Searching for the best lower bound from a fixed number of operators: one C–H σ bond and one C–S π bond of thioformaldehyde

Thioformaldehyde (CH₂S, SMILES C=S). Bond lengths in Å: C–S 1.60; C–H3 1.08. We keep 4 electrons in 4 localized RHF/cc-pVDZ orbitals, and freeze the other 20. Filled in the mean field: 1 = σ(C–H3), 2 = π(C–S). Empty: 3 = π*(C–S), 4 = σ*(C–H3).

Let a_p and b_p remove an up and a down electron from orbital p, and E_pq = a_p†a_q + b_p†b_q. Then H = Σ h_pq E_pq + ½ Σ (pq|rs) (E_pq E_rs − δ_qr E_ps) is defined by these rounded integrals, with h_pq = h_qp and (pq|rs) = (qp|rs) = (rs|pq). Any others are set to zero. That can drop small repulsion integrals. With that and the rounding, this H is only a model of the active space. Energies are in millihartree.
h11 = −2100, h22 = −1477, h33 = −1372, h44 = −1183, h14 = −122, h23 = −225
(11|11) = 711, (11|22) = 333, (11|33) = 407, (11|44) = 641, (22|22) = 408, (22|33) = 405, (22|44) = 328, (33|33) = 452, (33|44) = 398, (44|44) = 633
(12|12) = 14, (13|13) = 29, (14|14) = 152, (23|23) = 118, (24|24) = 8, (34|34) = 20
(11|14) = 11, (11|23) = 122, (22|14) = 60, (33|14) = 89, (33|23) = 56, (44|14) = −6, (44|23) = 115
(12|13) = 19, (12|24) = 9, (12|34) = 14, (13|24) = 13, (13|34) = 21, (14|23) = 39, (24|34) = 12

E₀ is the lowest energy of this finite-basis H for 4 electrons with total spin 0. ⟨H⟩ is linear in the moments γ_pq = ⟨E_pq⟩ and Γ(pq|rs) = ⟨E_pq E_rs⟩ − δ_qr γ_ps, the spin-free one- and two-electron reduced density matrices (RDMs). As H is real, we can take the state to be real, with γ_pq = γ_qp and Γ(pq|rs) = Γ(rs|pq) = Γ(qp|sr). Minimizing ⟨H⟩ over all values of the moments that meet a chosen set of necessary conditions is a semidefinite program, and gives a lower bound (the variational 2-RDM method, or bootstrap).

Our operators are the excitations E_pq, the triplet excitations M_pq = √6 b_p†a_q, the singlet pairs S_pq = b_q a_p + b_p a_q, the triplet pairs T_pq = √6 a_q a_p, the hole pairs S† and T†, and c_p = √2 a_p and c†. The square roots only clear fractions. Averaging a state over all directions of its spin leaves γ and Γ unchanged, so we always do so, for trial states too. Then γ and Γ determine the averages of our operators' products, through ⟨a_p†a_q⟩ = γ_pq/2, ⟨a_p†b_r†b_s a_q⟩ = [2Γ(pq|rs) + Γ(ps|rq)]/6 and ⟨a_p†a_r†a_s a_q⟩ = [Γ(pq|rs) − Γ(ps|rq)]/6, and the same with a and b exchanged.

The N-representability conditions that we impose are:
- Sum rules, two for the number of electrons and one for the total spin: Σ γ_pp = 4, Σ_r Γ(pq|rr) = 3γ_pq and Σ_r Γ(pr|rq) = 0.
- The square O†O has ⟨O†O⟩ ≥ 0 for every real combination O of the operators in a chosen basis, so that their moment matrix ⟨A†B⟩ is positive semidefinite. It has a block for each type of operator, and the constant 1 counts as type E. Complete blocks give the P (S, T), Q (S†, T†) and G (E, M) conditions.

For a cubic operator O, the three-body terms cancel in the anticommutator {O†, O} = O†O + OO†, which we take as its square. So ⟨{O†, O}⟩ ≥ 0 is one more condition on the same moments (Erdahl). Cubic operators in the basis get blocks of their own, with entries ⟨{A†, B}⟩. The blocks Ec and Ma hold the products E_pq c_r (spin 1/2) and M_pq a_r (spin 3/2), and if complete they give the T2 condition. Sc and Ta hold S_pq c_r (spin 1/2) and T_pq a_r (spin 3/2), and give T1. Not all are independent, as S_pq c_r + S_qr c_p + S_rp c_q = 0.

This H is small enough to diagonalize, so we do that first. To make a trial state, we take the main kets of the exact lowest state, and optimize and round their amplitudes. This trial state, which we don't normalize, gives an upper bound. In its kets, pq creates the singlet pair a_p†b_q† + a_q†b_p†, and pp creates a_p†b_p†.
ψ = 500|11 22⟩ − 110|11 33⟩ − 43|22 44⟩ + 17|11 23⟩ + 10|12 34⟩ + 10|33 44⟩ − 9|22 33⟩ − 4|14 23⟩ + 3|14 33⟩ − 2|14 22⟩ − 2|23 44⟩
Its energy is U ≈ −4773.554, and its correlation energy, counted from its first ket, is 43. The orbitals hold 1.98, 1.90, 0.10 and 0.02 electrons. By the gap we mean U minus the lower bound, and by a gain or loss a rise or fall of the lower bound. We also use E₀ to judge our progress and decide when to stop.

We start with every linear and quadratic operator in the basis. The bound is then −4775.384.

We may add 7 operators, and want the smallest gap. We first choose them greedily. At each step we look for single operators or small groups that would rule out the current minimizer, and shortlist them, mainly by cheap estimates that use ψ. We try each candidate by solving again, and keep the one that raises the bound most per operator. Those that we show or work through are picked afterwards: the winner, and a sample that favours large gains and violations. Choices are made before rounding, and ties or very near ties are broken arbitrarily. Gains, losses and computed bounds follow from the rounded gaps, so a very small gain or loss shows as zero. Moments, matrix entries, weights and other diagnostics are each rounded from unrounded values, so they can disagree in the last digits, or show as zero when small. Numbers are computed in floating point unless they are called proved. Proved bounds are rounded outwards, and the windows between them come from the printed numbers, as do percentages. By the minimizer we mean the optimal moments, taken near their analytic centre if they aren't unique.

The dual solution is a certificate: it writes ⟨H⟩ as the bound plus nonnegative terms, such as weighted squares. A term's slack is its value in ψ, so the slacks add up to the gap and show where the bound, or ψ, falls short. In a tight certificate, an operator's square can therefore have a large weight only if the operator nearly annihilates ψ. A certificate's split into squares isn't unique, so squares that we quote in different places can come from different splits. If a square averages to −v at the minimizer, forcing it up to zero should raise the bound by about kv²/2, where k is its stiffness. A new operator often gains more than that, since it allows other squares too. One extra solve gives the stiffness of every square: 1/k = gᵀ(∇²Φ)⁻¹g, where g is the gradient of that average with respect to the independent moments, and Φ = −μ Σ log det is the interior-point solver's barrier, summed over the blocks and scalar inequalities, at the central path's point with μ = gap/200.

Step 1. The gap is 1.830. We try 22 candidates, and show 10.
Terms with most slack, taking at most one from each block: the square of E34 − 0.77 E12 + 0.45 E21 − 0.23 E43 + … with weight 40 has 0.63; the square of M33 + 0.62 M44 + 0.37 M22 + 0.23 M23 + … with weight 90 has 0.20; the square of T14 + 0.11 T23 with weight 76 has 0.14.
(a) The minimizer has Γ(12|34) = −0.035 (−0.027 in ψ; coefficient 28 in ⟨H⟩, counting every term with this moment). For A = M11a4 and B = M21a3,
⟨{A†, A}⟩ = 3γ11 − 3Γ(11|11) − Γ(11|44) − 2Γ(14|41) = 0.0002
⟨{A†, B}⟩ = −2Γ(12|34) − Γ(14|32) = 0.048, ⟨{B†, B}⟩ = 3γ22 − 2Γ(11|22) + Γ(11|33) − Γ(12|21) − Γ(13|31) − 2Γ(22|33) − Γ(23|32) = 0.31
So O = A − 0.2B has ⟨{O†, O}⟩ = −0.0066, against 0.0033 in ψ.
Adding M11a4 and M21a3 would give the enlarged matrix the lowest eigenvalue −0.0071, whose eigenvector's square has stiffness 47000, which suggests a gain of 1.2. They gain 0.555, though neither helps alone.
(b) The minimizer has Γ(12|34) = −0.035 (−0.027 in ψ; coefficient 28 in ⟨H⟩) and Γ(22|44) = 0.026 (0.030 in ψ). For A = S12c4 and B = S11c3,
⟨{A†, A}⟩ = 4 − 2γ11 − 2γ22 − 2γ44 + 2Γ(11|22) + Γ(11|44) + 2Γ(12|21) + Γ(22|44) = 0.004
⟨{A†, B}⟩ = 2Γ(12|34) = −0.071, ⟨{B†, B}⟩ = 8 − 8γ11 − 4γ33 + 4Γ(11|11) + 4Γ(11|33) = 0.42
So O = A + 0.2B has ⟨{O†, O}⟩ = −0.0076, against 0.0041 in ψ.
Adding S11c3 and S12c4 would give eigenvalue −0.0081 and stiffness 17000, so we expect 0.56. They gain 0.494, though neither helps alone.
(c) The minimizer has γ44 = 0.0189 (0.0172 in ψ) and Γ(11|44) = 0.0009 (0.0024 in ψ). For A = S11c4 and B = S33c4,
⟨{A†, A}⟩ = 8 − 8γ11 − 4γ44 + 4Γ(11|11) + 4Γ(11|44) = 0.0005
⟨{A†, B}⟩ = 4Γ(13|13) = −0.21, ⟨{B†, B}⟩ = 8 − 8γ33 − 4γ44 + 4Γ(33|33) + 4Γ(33|44) = 7.56
So O = A + 0.03B has ⟨{O†, O}⟩ = −0.0053, against 0.0011 in ψ.
Adding S11c4 and S33c4 would give eigenvalue −0.0053 and stiffness 63000, so we expect 0.88. They gain 0.387, though neither helps alone.
Gains from other candidates: E21c4, E31c1 and E34c4 → 0.659; E24c1 → 0.025; M12a3 and M31a2 → 0.387; M32a3 and M41a3 → 0.473; S12c3, S13c2 and S22c4 → 0.583; S13c4 → 0.066; S34c1 and S44c2 → 0.392.
We keep M11a4 and M21a3.

Step 2. The gap is 1.275. We try 24 candidates, and show 11.
Terms with most slack: the square of E34 − 0.87 E12 + 0.47 E21 − 0.35 E43 + … with weight 17 has 0.31; the square of T14 + 0.08 T23 with weight 69 has 0.14; the square of T23† + 0.08 T14† with weight 69 has 0.14.
(a) The minimizer has Γ(11|33) = 0.1911 (0.1892 in ψ) and Γ(12|12) = 0.011 (0.007 in ψ; coefficient 14 in ⟨H⟩). For A = M12a3 and B = M21a3,
⟨{A†, A}⟩ = 3γ11 − 2Γ(11|22) − 2Γ(11|33) − Γ(12|21) − Γ(13|31) + Γ(22|33) − Γ(23|32) = −0.0011
⟨{A†, B}⟩ = −3Γ(12|12) = −0.034, ⟨{B†, B}⟩ = 3γ22 − 2Γ(11|22) + Γ(11|33) − Γ(12|21) − Γ(13|31) − 2Γ(22|33) − Γ(23|32) = 0.32
So O = A + 0.1B has ⟨{O†, O}⟩ = −0.0047, against 0.00051 in ψ.
Adding M12a3 would give eigenvalue −0.0073 and stiffness 31000, so we expect 0.83. It gains 0.663.
(b) The minimizer has Γ(12|34) = −0.035 (−0.027 in ψ; coefficient 28 in ⟨H⟩). For A = M11a4, B = M21a3 and C = M31a2,
⟨{A†, A}⟩ = 3γ11 − 3Γ(11|11) − Γ(11|44) − 2Γ(14|41) = 0.0072
⟨{A†, B}⟩ = −2Γ(12|34) − Γ(14|32) = 0.0475, ⟨{B†, B}⟩ = 3γ22 − 2Γ(11|22) + Γ(11|33) − Γ(12|21) − Γ(13|31) − 2Γ(22|33) − Γ(23|32) = 0.316
⟨{A†, C}⟩ = −2Γ(13|24) − Γ(14|23) = 0.160, ⟨{B†, C}⟩ = −3Γ(23|23) = 1.267, ⟨{C†, C}⟩ = 3γ33 + Γ(11|22) − 2Γ(11|33) − Γ(12|21) − Γ(13|31) − 2Γ(22|33) − Γ(23|32) = 5.66
So O = A − 0.35B + 0.05C has ⟨{O†, O}⟩ = −0.0015, against 0.00077 in ψ.
Adding M31a2 would give eigenvalue −0.0015 and stiffness 90000, so we expect 0.10. It gains 0.139.
Gains from other candidates: M43a4 → 0.001; S11c2 and S33c2 → 0.140; S11c4 → 0.038; S11c4, S12c3 and S22c4 → 0.606; S11c4 and S22c4 → 0.574; S11c4 and S23c4 → 0.251; S11c4 and S24c3 → 0.256; S11c4 and S33c4 → 0.695; S33c2 → 0.022.
We keep M12a3, which takes two electrons from π(C–S) and π*(C–S) and puts one into σ(C–H3). Since M12a3 puts an electron into the nearly full σ(C–H3), and its adjoint puts an electron into the nearly full π(C–S), both nearly annihilate ψ, and its square averages to only 0.0018 there. The new certificate has M12a3 in the square of M12a3 − 0.28 M11a4 + 0.11 M21a3, with weight 129.

Step 3. The gap is 0.612. We try 23 candidates, and show 9.
Terms with most slack: the square of E23 − 0.86 E14 − 0.76 E22 + 1.5 + … with weight 106 has 0.15; the square of M11a4 + 0.18 M12a3 − 0.13 M21a3 with weight 100 has 0.12; the square of T14 + 0.51 T23 with weight 37 has 0.05.
(a) The minimizer has Γ(13|13) = −0.044 (−0.034 in ψ; coefficient 29 in ⟨H⟩). For A = M12a3, B = M21a3 and C = M31a2,
⟨{A†, A}⟩ = 3γ11 − 2Γ(11|22) − 2Γ(11|33) − Γ(12|21) − Γ(13|31) + Γ(22|33) − Γ(23|32) = 0.0015
⟨{A†, B}⟩ = −3Γ(12|12) = −0.022, ⟨{B†, B}⟩ = 3γ22 − 2Γ(11|22) + Γ(11|33) − Γ(12|21) − Γ(13|31) − 2Γ(22|33) − Γ(23|32) = 0.31
⟨{A†, C}⟩ = 3Γ(13|13) = −0.133, ⟨{B†, C}⟩ = −3Γ(23|23) = 1.26, ⟨{C†, C}⟩ = 3γ33 + Γ(11|22) − 2Γ(11|33) − Γ(12|21) − Γ(13|31) − 2Γ(22|33) − Γ(23|32) = 5.66
So O = A − 0.2B + 0.07C has ⟨{O†, O}⟩ = −0.0035, against 0.0018 in ψ.
Adding M31a2 would give eigenvalue −0.0042 and stiffness 7900, so we expect 0.070. It gains 0.203.
(b) The minimizer has Γ(12|34) = −0.033 (−0.027 in ψ; coefficient 28 in ⟨H⟩) and Γ(14|32) = 0.0227 (0.0202 in ψ; coefficient 78 in ⟨H⟩). For A = M22a4, B = M21a3, C = M32a4 and D = M31a2,
⟨{A†, A}⟩ = 3γ22 − 3Γ(22|22) − Γ(22|44) − 2Γ(24|42) = 0.0158
⟨{A†, B}⟩ = Γ(12|34) − Γ(14|32) = −0.0557, ⟨{B†, B}⟩ = 3γ22 − 2Γ(11|22) + Γ(11|33) − Γ(12|21) − Γ(13|31) − 2Γ(22|33) − Γ(23|32) = 0.312
⟨{A†, C}⟩ = 3γ23 − 3Γ(22|23) − 2Γ(23|44) − Γ(24|43) = −0.0471, ⟨{B†, C}⟩ = 0, ⟨{C†, C}⟩ = 3γ33 − 2Γ(22|33) + Γ(22|44) − Γ(23|32) − Γ(24|42) − 2Γ(33|44) − Γ(34|43) = 0.31
⟨{A†, D}⟩ = Γ(13|24) + 2Γ(14|23) = −0.187, ⟨{B†, D}⟩ = −3Γ(23|23) = 1.257, ⟨{C†, D}⟩ = Γ(12|24) + Γ(13|34) − Γ(14|22) + 2Γ(14|33) = 0.01, ⟨{D†, D}⟩ = 3γ33 + Γ(11|22) − 2Γ(11|33) − Γ(12|21) − Γ(13|31) − 2Γ(22|33) − Γ(23|32) = 5.66
So O = A + 0.4B + 0.15C − 0.06D has ⟨{O†, O}⟩ = −0.0037, against 0.00050 in ψ.
Adding M22a4, M31a2 and M32a4 would give eigenvalue −0.0074 and stiffness 2500, so we expect 0.068. They gain 0.233, and separately they gain 0.005, 0.203 and 0.006.
Gains from other candidates: M11a3, M21a4 and M41a2 → 0.033; M21a2 → 0.030; M22a4 → 0.005; M41a4 → 0.011; M42a3 → 0.031; S11c4 and S33c4 → 0.110; S12c4, S22c3 and S44c3 → 0.059.
We keep M31a2, which takes two electrons from σ(C–H3) and π(C–S) and puts one into π*(C–S).

Step 4. The gap is 0.409. We try 22 candidates, and show 10.
Slack in each block or other part of the certificate, leaving out any that rounds to zero: E 0.227, M 0.028, S 0.030, S† 0.066, T 0.024, T† 0.024, Ma 0.010.
Terms with most slack: the square of E23 − 0.81 E14 − 0.75 E22 + 1.48 + … with weight 107 has 0.15; the square of S23† − 0.51 S22† + 0.46 S11† + 0.25 S14† + … with weight 27 has 0.038.
(a) The minimizer has Γ(14|32) = 0.0228 (0.0202 in ψ; coefficient 78 in ⟨H⟩). For A = M21a2, B = M31a3, C = M21a3 and D = M32a4,
⟨{A†, A}⟩ = 3γ22 − Γ(11|22) − 2Γ(12|21) − 3Γ(22|22) = 0.0059
⟨{A†, B}⟩ = −Γ(22|33) − 2Γ(23|32) = −0.0088, ⟨{B†, B}⟩ = 3γ33 − Γ(11|33) − 2Γ(13|31) − 3Γ(33|33) = 0.0155
⟨{A†, C}⟩ = Γ(11|23) − Γ(12|31) − 3Γ(22|23) = −0.0459, ⟨{B†, C}⟩ = 3γ23 − 2Γ(11|23) − Γ(12|31) − 3Γ(23|33) = 0.0477, ⟨{C†, C}⟩ = 3γ22 − 2Γ(11|22) + Γ(11|33) − Γ(12|21) − Γ(13|31) − 2Γ(22|33) − Γ(23|32) = 0.317
⟨{A†, D}⟩ = Γ(12|34) + 2Γ(14|32) = 0.0157, ⟨{B†, D}⟩ = Γ(12|34) − Γ(14|32) = −0.053, ⟨{C†, D}⟩ = 0, ⟨{D†, D}⟩ = 3γ33 − 2Γ(22|33) + Γ(22|44) − Γ(23|32) − Γ(24|42) − 2Γ(33|44) − Γ(34|43) = 0.32
So O = A − 0.4B + 0.2C − 0.1D has ⟨{O†, O}⟩ = −0.0021, against 0.0013 in ψ.
Adding M21a2, M31a3 and M32a4 would give eigenvalue −0.0039 and stiffness 10000, so we expect 0.076. They gain 0.145, and separately they gain 0.037, 0.024 and 0.012.
(b) The minimizer has Γ(12|31) = −0.0520 (−0.0505 in ψ; coefficient 38 in ⟨H⟩) and γ33 = 0.0989 (0.0973 in ψ). For A = S13c4, B = S12c4 and C = S11c3,
⟨{A†, A}⟩ = 4 − 2γ11 − 2γ33 − 2γ44 + 2Γ(11|33) + Γ(11|44) + 2Γ(13|31) + Γ(33|44) = 0.0002
⟨{A†, B}⟩ = −2γ23 + 2Γ(11|23) + 2Γ(12|31) + Γ(23|44) = −0.0052, ⟨{B†, B}⟩ = 4 − 2γ11 − 2γ22 − 2γ44 + 2Γ(11|22) + Γ(11|44) + 2Γ(12|21) + Γ(22|44) = 0.010
⟨{A†, C}⟩ = 2γ14 − 2Γ(11|14) + 2Γ(13|34) = 0.005, ⟨{B†, C}⟩ = 2Γ(12|34) = −0.060, ⟨{C†, C}⟩ = 8 − 8γ11 − 4γ33 + 4Γ(11|11) + 4Γ(11|33) = 0.43
So O = A + 0.8B + 0.1C has ⟨{O†, O}⟩ = −0.0060, against 0.00090 in ψ.
Adding S11c3, S12c4 and S13c4 would give eigenvalue −0.0036 and stiffness 7000, so we expect 0.045. They gain 0.039, though none of them helps alone.
Gains from other candidates: M11a2, M22a3 and M32a3 → 0.026; M21a2 → 0.037; M23a4, M31a3 and M32a4 → 0.112; M32a4 → 0.012; M41a4 → 0.012; M42a3 → 0.037; S11c4, S23c4 and S33c4 → 0.024; S13c4 and S14c2 → 0.009.
We keep M21a2, M31a3 and M32a4.

With 7 operators added, the bound is −4773.818 and the gap is 0.264.

Later choices can make earlier ones redundant, so we next try swaps. We take out each of the added operators in turn, try up to 20 likely others in its place, and list the best of them. For up to seven rounds we make the best swap, unless it gains very little. After the first round, a table may show only the best swap and a random sample of the others.

Swap 1. The gap is 0.264.
Terms with most slack: the square of E23 − 0.53 E22 − 0.45 E33 + 1.01 + … with weight 97 has 0.08; the square of M11a4 + 0.58 M12a3 − 0.47 M31a3 − 0.18 M21a3 + … with weight 76 has 0.039; the square of M13 − 0.9 M24 − 0.07 M12 − 0.06 M34 + … with weight 5.3 has 0.023.
take out | gap without it | put in | gap then
M11a4 | 1.079 | M22a4 | 0.723
M12a3 | 0.954 | M23a4 | 0.778
M21a2 | 0.348 | M41a4 | 0.264
M21a3 | 0.719 | M23a4 | 0.490
M31a2 | 0.463 | M42a3 | 0.279
M31a3 | 0.346 | M41a4 | 0.264
M32a4 | 0.352 | M42a3 | 0.304
These swaps would gain very little, if anything, so we stop.

A greedy search favours the blocks that it has already opened. So for each block that lacks more than 4 operators at the start, we also try filling it first, and using the others only once it stops gaining. In both stages we undo any last steps that gain little per operator. These are the operators picked, with the gap after each:
Block Ec first: E21c4 and E34c4 → 1.362; E12c4 → 1.049; E31c1 → 0.807; E34c1 → 0.656; E14c2 and E24c1 → 0.493.
Block Ma first: we end with the same operators as the greedy search.
Block Sc first: S11c3 and S12c4 → 1.336; S22c3 → 0.948; S14c2 → 0.614; S44c3 → 0.417; S34c1 → 0.327; S44c2 → 0.230.
We also try a beam search, with a tighter shortlist. It extends each basis by only its most promising candidates, and keeps the best four such bases of each size, counting those with equal gaps as one. It ends with the same operators as the greedy search.

We can also work downwards, by completing blocks and then repeatedly dropping the new operators that the certificate needs least, until few enough are left:
blocks completed | new operators | gap with them all | left after pruning | gap
Ec | 64 | 0.015 | E13c4, E14c3, E21c1, E23c3, E24c1, E24c4, E34c1 | 0.690
Ma | 24 | 0.063 | M11a3, M12a3, M12a4, M31a2, M32a3, M41a2, M42a4 | 0.340
Sc | 24 | 0.063 | S11c2, S11c3, S12c4, S14c3, S34c1, S44c2, S44c3 | 0.576
all | 116 | 0.015 | E21c4, E23c2, E31c1, E32c2, E33c3, E34c1, E34c4 | 0.791

The best choice that we kept is S11c3, S12c4, S14c2, S22c3, S34c1, S44c2 and S44c3, with a gap of 0.230 against the greedy 0.264. It has 0 operators in common with the greedy choice.

Completing every cubic block would leave a gap of 0.015.

The sum-of-squares certificate for the conditions that we chose, rounded to rational numbers and verified in exact arithmetic, proves E₀ ≥ −4773.785. These are some of its main squares:
weight | operator | slack
156 | E23 + 0.44 E14 + 0.3 E33 − 0.53 + … | 0.102
108 | M14 − 0.15 M33 − 0.1 M22 − 0.09 M41 + … | 0.019
34 | S22† − 0.48 S23† + 0.2 S33† + 0.04 S14† + … | 0.004
288 | S14c2 + 0.4 S12c4 − 0.04 S11c3 − 0.03 S44c2 + … | 0.018
120 | S12c4 − 0.65 S34c1 + 0.13 S11c3 − 0.06 S44c2 + … | 0.022
111 | S22c3 − 0.08 S11c3 + … | 0.012
To see why M14 and M41 go together, note that M14|22 44⟩ = −M41|11 22⟩. These kets have amplitudes −43 and 500 in ψ, so they cancel in M14 − 0.086 M41. Its square averages to 0.0023 in ψ, against 0.047 for M14 alone.
Note that S22†|11 33⟩ = S33†|11 22⟩. These kets have amplitudes −110 and 500 in ψ, so they cancel in S22† + 0.22 S33†. Its square averages to 0.0002 in ψ, against 0.18 for S22† alone.
Since S22c3 takes an electron from the nearly empty π*(C–S), and its adjoint puts an electron into the nearly full π(C–S), both nearly annihilate ψ, and its square averages to only 0.0024 there.

With the trial state, we have proved −4773.785 ≤ E₀ ≤ −4773.554, a window of 0.231, or 0.54% of ψ's correlation energy. Our earlier diagonalization gave E₀ ≈ −4773.569, so the lower bound is off by 0.216 and the upper by 0.015.